An electron in a layer with image forces, an electric field and a magnetic field: local-energy bounds

In effective atomic units, H = −½ d²/dz² + 0.25/z − 0.02z + 0.005z² acts in the 1D continuum region 0 < z < 6, with ψ = 0 on both walls. The 1/z term is the repulsion from an image charge. The electric force is 0.02, towards the right wall. A magnetic field B = 0.1 lies in the plane of the walls, and the momentum along them centres its parabola at z = 0. Bound E, the lowest level, from both sides.

Bounds, including intermediate ones, are rounded outwards (lower ones down, upper ones up). Gaps and shortfalls come from the printed numbers.

Since 0.25/z − 0.02z + 0.005z² ≥ 0.0619, and the lowest level without it is at least 0.137, E ≥ 0.1989.

Put z = 6x and write ψ = f(x). On 0 < x < 1,
  Hf = [−25x f″ + (75 − 216x² + 324x³)f]/(1800x).
The boundary conditions are f(0) = 0 and f(1) = 0. If f > 0 inside, E lies between the extremes of the local energy e = Hf/f (Barta). For e to stay finite, f needs f″(0) = 3f′(0) and f″(1) = 0.

Degree 4 allows:
  f = x(1 − x)(2 + 5x − 4x²) = 2x + 3x² − 9x³ + 4x⁴,
  f′ = 2 + 6x − 27x² + 16x³,
  f″ = 6 − 54x + 48x²,
  1800x·Hf = 1575x² − 2307x³ + 300x⁴ + 2916x⁵ − 3780x⁶ + 1296x⁷,
  e = (525 − 244x − 144x² + 828x³ − 432x⁴)/(1200 + 3000x − 2400x²).
Expand both polynomials in x^j(1 − x)^(4 − j):
j | numerator | denominator | ratio
0 | 525 | 1200 | 0.438
1 | 1856 | 7800 | 0.238
2 | 2274 | 13800 | 0.165
3 | 1908 | 9000 | 0.212
4 | 533 | 1800 | 0.296
The denominators are positive, so f has no other zero and e is a weighted mean of the ratios. Rows 2 and 0, rounded outwards, prove 0.164 ≤ E ≤ 0.438.

Degree 10 does better:
  f = x(1 − x)(42 + 105x + 23x² − 114x³ − 60x⁴ + 35x⁵ + 120x⁶ − 105x⁷ + 25x⁸) = 42x + 63x² − 82x³ − 137x⁴ + 54x⁵ + 95x⁶ + 85x⁷ − 225x⁸ + 130x⁹ − 25x¹⁰,
  f′ = 42 + 126x − 246x² − 548x³ + 270x⁴ + 570x⁵ + 595x⁶ − 1800x⁷ + 1170x⁸ − 250x⁹,
  f″ = 126 − 492x − 1644x² + 1080x³ + 2850x⁴ + 3570x⁵ − 12600x⁶ + 9360x⁷ − 2250x⁸,
  1800x·Hf = 17025x² + 25878x³ − 37275x⁴ − 29076x⁵ − 79101x⁶ + 265323x⁷ − 253899x⁸ + 78420x⁹ + 74265x¹⁰ − 100980x¹¹ + 47520x¹² − 8100x¹³,
  e = (5675 + 14301x + 1876x² − 7816x³ − 34183x⁴ + 54258x⁵ − 30375x⁶ − 4235x⁷ + 20520x⁸ − 13140x⁹ + 2700x¹⁰)/(25200 + 63000x + 13800x² − 68400x³ − 36000x⁴ + 21000x⁵ + 72000x⁶ − 63000x⁷ + 15000x⁸).
Expand both polynomials in x^j(1 − x)^(10 − j):
j | numerator | denominator | ratio
0 | 5675 | 25200 | 0.225198
1 | 71051 | 315000 | 0.225559
2 | 385960 | 1714800 | 0.225076
3 | 1203028 | 5334000 | 0.225540
4 | 2356667 | 10455600 | 0.225398
5 | 3022106 | 13429800 | 0.225030
6 | 2579606 | 11439000 | 0.225510
7 | 1446965 | 6409800 | 0.225743
8 | 514003 | 2280000 | 0.225440
9 | 105642 | 468600 | 0.225442
10 | 9581 | 42600 | 0.224906
Rows 10 and 7 prove 0.224906 ≤ E ≤ 0.225743. Subdivision sharpens that to 0.224906 ≤ E ≤ 0.225484, with e least at x = 1.

The next level is Δ ≈ 0.446 higher. Polynomials fitted to flatten e about a numerical solution's energy, checked exactly, give:
degree | lower | upper | gap/Δ | seconds
6 | 0.216 | 0.236 | 0.045 | 0.008
8 | 0.22501 | 0.22579 | 0.0017 | 0.01
10 | 0.225386 | 0.225410 | 5.4e-5 | 0.02
12 | 0.22539754 | 0.22539801 | 1.1e-6 | 0.02
15 | 0.2253977705 | 0.2253977792 | 2.0e-8 | 0.03

At E ≈ 0.2254 the eigenfunction's series begins x + 1.5x² − 1.95x³ − 3.24x⁴ + 1.10x⁵, and f/42 begins x + 1.5x² − 1.95x³ − 3.26x⁴ + 1.29x⁵. The printed f of degree 10 has ⟨z⟩ ≈ 3.165, against 3.165 for the eigenfunction (both uncertified). Its bounds are 0.0013 Δ apart, while its mean energy is only 9.4e-9 Δ above E (from unrounded values). The comparison bound falls short of the best upper bound by 0.059 Δ (potential's minimum).

The lowest level of H + gz is concave in g, with slope ⟨z⟩. Local-energy bounds put it above 0.2285604 at g = 0.001, above 0.2222302 at g = −0.001 and below 0.2253978 at g = 0. The two chords give 3.1626 ≤ ⟨z⟩ ≤ 3.1676.